The one-dimensional soft-Coulomb model of H₂

Two electrons on a continuous line repel by w(r) = 1/√(r² + 1), in atomic units. Fixed nuclei of charges 1 and 1 at x = −1 and 1 attract each with v(x) = −1/√((x + 1)² + 1) − 1/√((x − 1)² + 1). E is the lowest singlet. Nuclear repulsion is not included.

Bounds, including those on v, orbital energies and Onsager's cost, are rounded outwards (lower ones down, upper ones up). Gaps and the percentage recovered come from the printed numbers.

Cutting the line at ±9 with Neumann conditions can only lower E, and v ≥ −0.224 outside. With one or two electrons out there, their repulsion dropped and the rest bounded as below, the energy is at least −1.258 − 0.224 = −1.482 or −2 × 0.224 = −0.448. So a lower bound for |x| < 9 holds on the whole line, up to −1.482.

At the nuclei, v(1) = −1/√5 − 1 = −1.447. Inside the cuts, orbitals 1 to 7 have energies of at least −1.258, −0.833, −0.481, −0.328, −0.242, −0.161, −0.022. Dropping w gives E ≥ −2 × 1.258 = −2.516.

Onsager: w is positive definite, so the two electrons with countercharges 0.8 and 0.8 at −1 and 1 have energy ≥ 0, self-terms included. In place of their repulsion, v becomes −0.2/√((x + 1)² + 1) − 0.2/√((x − 1)² + 1), at a cost of ½(2 + 0.8² + 0.8²)w(0) + 0.64w(2) ≤ 1.927. The new levels inside the cuts give E ≥ −2 × 0.204 − 1.927 = −2.335, recovering 29% of w's effect (about 0.627).

A preliminary trial state gives E ≤ −1.88. Bazley's inequality w ≥ P[P(w + c)⁻¹P]⁻¹P − c holds for any projection P and shift c > 0. If P keeps the orbital products with energy under the cutoff −1.88 + c, all others stay at or above −1.88, and a finite matrix gives the bound. For the orbitals (1,1) alone, ⟨w⟩ ≈ 0.686 would become 1/1.218 − 0.2 ≈ 0.621 at c = 0.2. The cutoff −1.68 keeps (1,1), (1,2) and (1,3), where 1/(w + 0.2) ≈ [[1.218, 0, −0.216], [0, 1.244, 0], [−0.216, 0, 1.848]]. From unrounded entries and orbital energies, H becomes [[−1.8774, 0, 0.0979], [0, −1.4866, 0], [0.0979, 0, −1.3861]], which gives −1.897. The best trial state's main configurations in the first eight orbitals have these uncertified weights.
orbitals | energy | in that matrix's lowest state | in the best trial state (hard-wall orbitals)
(1,1) | −2 × 1.258 = −2.516 | 0.9645 | 0.9167
(1,3) | −1.258 − 0.481 = −1.739 | 0.0355 | 0.0420
(2,2) | −2 × 0.833 = −1.666 | left out | 0.0367
(1,5) | −1.258 − 0.242 = −1.500 | left out | 0.0022
(2,4) | −0.833 − 0.328 = −1.161 | left out | 0.0007
(1,7) | −1.258 − 0.022 = −1.280 | left out | 0.0005
(3,3) | −2 × 0.481 = −0.962 | left out | 0.0003
all others | – | under 0.0005 | 0.0009

Rayleigh–Ritz with walls at ±9 gives upper bounds, and gaps are relative to w's effect, 0.627.
c | cutoff | Neumann states | lower | upper | gap | time
0.2 | −1.68 | 3 | −1.897 | −1.854 | 6.9% | 20 ms
0.7 | −1.18 | 9 | −1.8907 | −1.8857 | 0.80% | 20 ms
1.5 | −0.38 | 28 | −1.8895 | −1.8883 | 0.19% | 20 ms
3 | 1.12 | 74 | −1.88918 | −1.88896 | 0.035% | 30 ms
10 | 8.12 | 265 | −1.8891136 | −1.8891083 | 0.00085% | 70 ms
So −1.8891136 ≤ E ≤ −1.8891083. The trial state has ⟨w⟩ ≈ 0.557 and largest natural occupations 1.920, 0.076, 0.004, under 0.001, with 1.00 and 1.00 electrons nearest to x = −1 and 1.

Moving the two nuclei gives:
distance | nuclear repulsion | that plus E
1 | w(1) = 0.7071 | [−1.41302, −1.41301]
1.5 | w(1.5) = 0.5547 | [−1.45160, −1.45159]
2 | w(2) = 0.447213595 | [−1.4419001, −1.4418947]
2.5 | w(2.5) = 0.3714 | [−1.41346, −1.41345]
3.5 | w(3.5) = 0.2747 | [−1.36344, −1.36342]
So along this path the total has a local minimum between 1 and 2.